Two electrons in a prolate quantum dot

Two electrons in a trap with frequencies 1.8, 1.8 and 1 have the relative Hamiltonian H = p² + ¼[3.24(x² + y²) + z²] + λ/r on ℝ³, in oscillator units, with λ = 4. E₁ ≤ E₂ ≤ … are its singlet levels that are odd in z, with angular momentum 1 about that axis.

Bounds, including ρ, are rounded outwards (lower ones down, upper ones up). Gaps come from the printed numbers.

At λ = 0, the levels (i + ½) + 1.8(j + 1), with i odd and j = 1, 3, …, begin with 5.1 at (1, 1), 7.1 at (3, 1), 8.7 at (1, 3), 9.1 at (5, 1) and 10.7 at (3, 3). The tangent 4/r ≥ 6/2.56 − 2r²/2.56³ takes 0.4768 off each squared trap frequency, leaving modes 0.7233 and 1.6623. So E₁ ≥ 6.753 from 2.3438 + 1.5 × 0.7233 + 2 × 1.6623 and E₂ ≥ 8.199 from 2.3438 + 3.5 × 0.7233 + 2 × 1.6623.

Trial functions are rᵏ Y(l, m = 1) exp(−0.325r²), with θ the angle from the z axis and |l| ≤ k ≤ D. H sends rᵏ to [l(l + 1) − k(k + 1)]rᵏ⁻² + λrᵏ⁻¹ + (1.3k + 1.95)rᵏ + (0.3875 − 0.56 cos²θ)rᵏ⁺², and between l = 2, 4 and 6, cos²θ has diagonal 3/7, 37/77, 27/55 and couplings √(8/147) and √(280/4719).

Levels rise with λ, and if Eₙ₊₁ ≥ ρ, a state with mean η < ρ and variance σ² proves Eₙ ≥ η − σ²/(ρ − η). So start from E₅ ≥ 10.7, and raise λ while the Ritz value of E₄ (D = 28) stays under that.
λ | Ritz values just below η | η − σ²/(ρ − η) | from here on
4 | 6.95, 8.66, 10.31 | 10.5269 − (2.3×10⁻¹²)/(10.7 − 10.5269) | E₄ ≥ 10.526

At λ = 4, take ρ = 10.526. On the lowest three Ritz vectors, each negative eigenvalue μ of H − ρ against (H − ρ)² gives one of Lehmann's lower bounds ρ + 1/μ, from E₃ down. E₁'s gap is relative to its Coulomb shift 1.85.
D | functions | E₃ | E₂ | E₁ | σ² for E₁ | gap | time
4 | 4 | [8.32, 10.86] | [6.93, 9.23] | ≤ 6.995 | 0.17 | – | 5 ms
6 | 9 | [8.54, 10.42] | [6.97, 8.76] | [6.70, 6.96] | 0.024 | 14% | 7 ms
8 | 16 | [9.82, 10.34] | [8.633, 8.672] | [6.95276, 6.95337] | 0.0021 | 0.033% | 10 ms
12 | 36 | [10.298, 10.313] | [8.66083, 8.66118] | [6.9531386, 6.9531408] | 7.5×10⁻⁶ | 0.00012% | 20 ms
16 | 64 | [10.312396, 10.312487] | [8.6611246, 8.6611259] | [6.953140299, 6.953140304] | 1.5×10⁻⁸ | 2.7×10⁻⁷% | 40 ms
For E₁ alone, ρ = 8.199 would have served too. E₁'s trial state has weights 0.8609, 0.1290, 0.0096, 0.0005 in l = 2, 4, 6, 8, and under 0.0001 in each other l.